The monomer–dimer gas on a two-dimensional net with coordination 2, 4, 5 and 6

The infinite net has sites A to E in each cell (r₁,r₂). The bonds are A–B, A–B(0,−1), A–C, A–C(0,−1), B–B(0,1), B–E, B–E(0,−1), C–C(0,1), C–D, D–E(−1,0), E–E(0,1) and their translates, where a bare letter means cell 0. Dimers cover bonds, no two sharing a site, with activity z = 1. Bound the pressure p = lim (ln Z)/N per site.

Bounds are rounded outwards (lower ones down, upper ones up). Gaps and percentages come from the printed numbers.

By Heilmann–Lieb the matching polynomial's roots are real, with squares x ≤ 4(6 − 1) = 20. So p is the mean of g(x) = ½ ln(1 + x), whose derivatives alternate in sign. By Godsil, ⟨xᵏ⟩ counts closed walks of length 2k on the tree of self-avoiding paths.

From A, the paths of 1, 2, … steps number 4, 18, 62, 200, 658, and the closed walks of 2, 4, … steps 4, 4² + 2×5 + 2×4 = 34, 4³ + 2×4×18 + 2×5² + 2×4² + 62 = 352, then 3984 and 47448.
From B, the paths of 1, 2, … steps number 6, 24, 82, 260, 806, and the closed walks of 2, 4, … steps 6, 6² + 2×3 + 2×5 + 2×4 = 60, 6³ + 2×6×24 + 2×3² + 2×5² + 2×4² + 82 = 686, then 8322 and 104320.
From C, the paths of 1, 2, … steps number 5, 15, 50, 186, 644, and the closed walks of 2, 4, … steps 5, 5² + 2×3 + 2×4 + 1 = 40, 5³ + 2×5×15 + 2×3² + 2×4² + 1² + 50 = 376, then 3872 and 42446.
From D, the paths of 1, 2, … steps number 2, 8, 32, 110, 388, and the closed walks of 2, 4, … steps 2, 2² + 2×4 = 12, 2³ + 2×2×8 + 2×4² + 32 = 104, then 1058 and 11750.
From E, the paths of 1, 2, … steps number 5, 19, 68, 234, 764, and the closed walks of 2, 4, … steps 5, 5² + 2×5 + 1 + 2×4 = 44, 5³ + 2×5×19 + 2×5² + 1² + 2×4² + 68 = 466, then 5394 and 65638.
With four rings of 3 bonds per cell, the mean first departs from that on the tree of all non-reversing paths at k = 3: 2008/5 − 6×4/5 = 1984/5.

For k = 0, 1, …, the moments mₖ = ⟨xᵏ⟩ begin 1, 22/5, 38, 1984/5, 4526, 271602/5, 3368392/5, 42729058/5. The means of (20 − x)xᵏ begin 78/5, 50, 1816/5, 3410, 180998/5, 2063648/5.

A Gauss, Radau or Lobatto rule replaces the spectrum by a few weighted nodes with the same moments up to order K, fixing none, one or both ends of x's range as nodes. The others are the roots of a polynomial that is orthogonal under the weight which vanishes at those ends. The rule integrates a Hermite interpolant of g, whose remainder has one sign, so rules with a node at 0 give lower bounds and the others upper bounds.
K = 1: Lobatto gives (39/50) g(0) + (11/50) g(20), so p ≥ 0.334.
   Gauss gives g(22/5), so p ≤ 0.844.
K = 2: Radau gives (233/475) g(0) + (242/475) g(95/11), so p ≥ 0.577.
   Radau gives 0.9289 g(125/39) + (233/3275) g(20) ≈ 0.6671 + 0.1083, so p ≤ 0.776.
K = 3: Lobatto gives 0.4358 g(0) + 0.5405 g(908/125) + 0.02371 g(20) ≈ 0 + 0.5707 + 0.0361, so p ≥ 0.606.
   Gauss, from the roots of 233x² − 2870x + 3774, gives 0.6886 g(1.497) + 0.3114 g(10.82) ≈ 0.315 + 0.385, so p ≤ 0.700.
K = 4: Radau, from the roots of 629x² − 10075x + 30287, gives 0.3255 g(0) + 0.462502 g(4.01013) + 0.21198 g(12.007) ≈ 0 + 0.3727 + 0.2719, so p ≥ 0.644.
   Radau, from the roots of 19787x² − 218975x + 241161, gives 0.6413 g(1.240) + 0.3509 g(9.826) + 0.007832 g(20) ≈ 0.259 + 0.418 + 0.012, so p ≤ 0.689.
K = 5: Lobatto, from the roots of 241161x² − 3571675x + 9497467, gives 0.3010 g(0) + 0.4511 g(3.474) + 0.2454 g(11.34) + 0.002546 g(20) ≈ 0 + 0.338 + 0.308 + 0.004, so p ≥ 0.650.
   Gauss, from the roots of 147885x³ − 2911391x² + 13804895x − 8789448, gives 0.5164 g(0.7511) + 0.3291 g(6.225) + 0.15446 g(12.711) ≈ 0.1447 + 0.3254 + 0.2022, so p ≤ 0.673.
K = 6: Radau, from the roots of 2197362x³ − 50792421x² + 325785239x − 493333373, gives 0.2393 g(0) + 0.3885 g(2.193) + 0.25105 g(7.8052) + 0.1211 g(13.12) ≈ 0 + 0.2255 + 0.2731 + 0.1603, so p ≥ 0.658.
   Radau, from the roots of 6496183x³ − 120708204x² + 526939376x − 298572637, gives 0.48987 g(0.6640) + 0.33050 g(5.636) + 0.17886 g(12.28) + 0.00077079 g(20) ≈ 0.125 + 0.313 + 0.231 + 0.001, so p ≤ 0.670.

Gaps are relative to the last row's midpoint, p ≈ 0.664, and some odd K are skipped.
K | p ≥ | p ≤ | gap/p
6 | 0.658 | 0.670 | 1.8%
7 | 0.6601 | 0.6659 | 0.87%
8 | 0.6622 | 0.6653 | 0.47%
10 | 0.66315 | 0.66403 | 0.13%
12 | 0.66341 | 0.66367 | 0.039%
13 | 0.66343 | 0.66359 | 0.024%
These rules and 13 exact moments took 2 s. The Mayer series begins 11/5 − 19/2 + 992/15 − 2263/4 ≈ −506.9, with growing terms. At K = 8, knowing only x ≤ 40 gives p ≤ 0.6656, and having no ceiling p ≤ 0.6659, which multiply the gap by 1.1 and 1.2.

The covered share of the sites is ρ = ⟨zx/(1 + zx)⟩. Its derivatives in x alternate too, and the rules without the top node are Padé approximants. These are the first few.
ρ ≤ 22z/(5 + 22z) ≤ 0.8149
ρ ≥ 242z/(55 + 475z) ≥ 0.4566
ρ ≤ (5126z + 18870z²)/(1165 + 14350z + 18870z²) ≤ 0.6979
ρ ≥ (13838z + 102140z²)/(3145 + 50375z + 151435z²) ≥ 0.5658
ρ ≤ (3253470z + 35952452z² + 43947240z³)/(739425 + 14556955z + 69024475z² + 43947240z³) ≤ 0.6483
K = 13 gives 0.6192 ≤ ρ ≤ 0.6203. The Bethe approximation, which ignores rings, gives p ≈ 0.6653, and that lies 0.26% of p above the upper bound.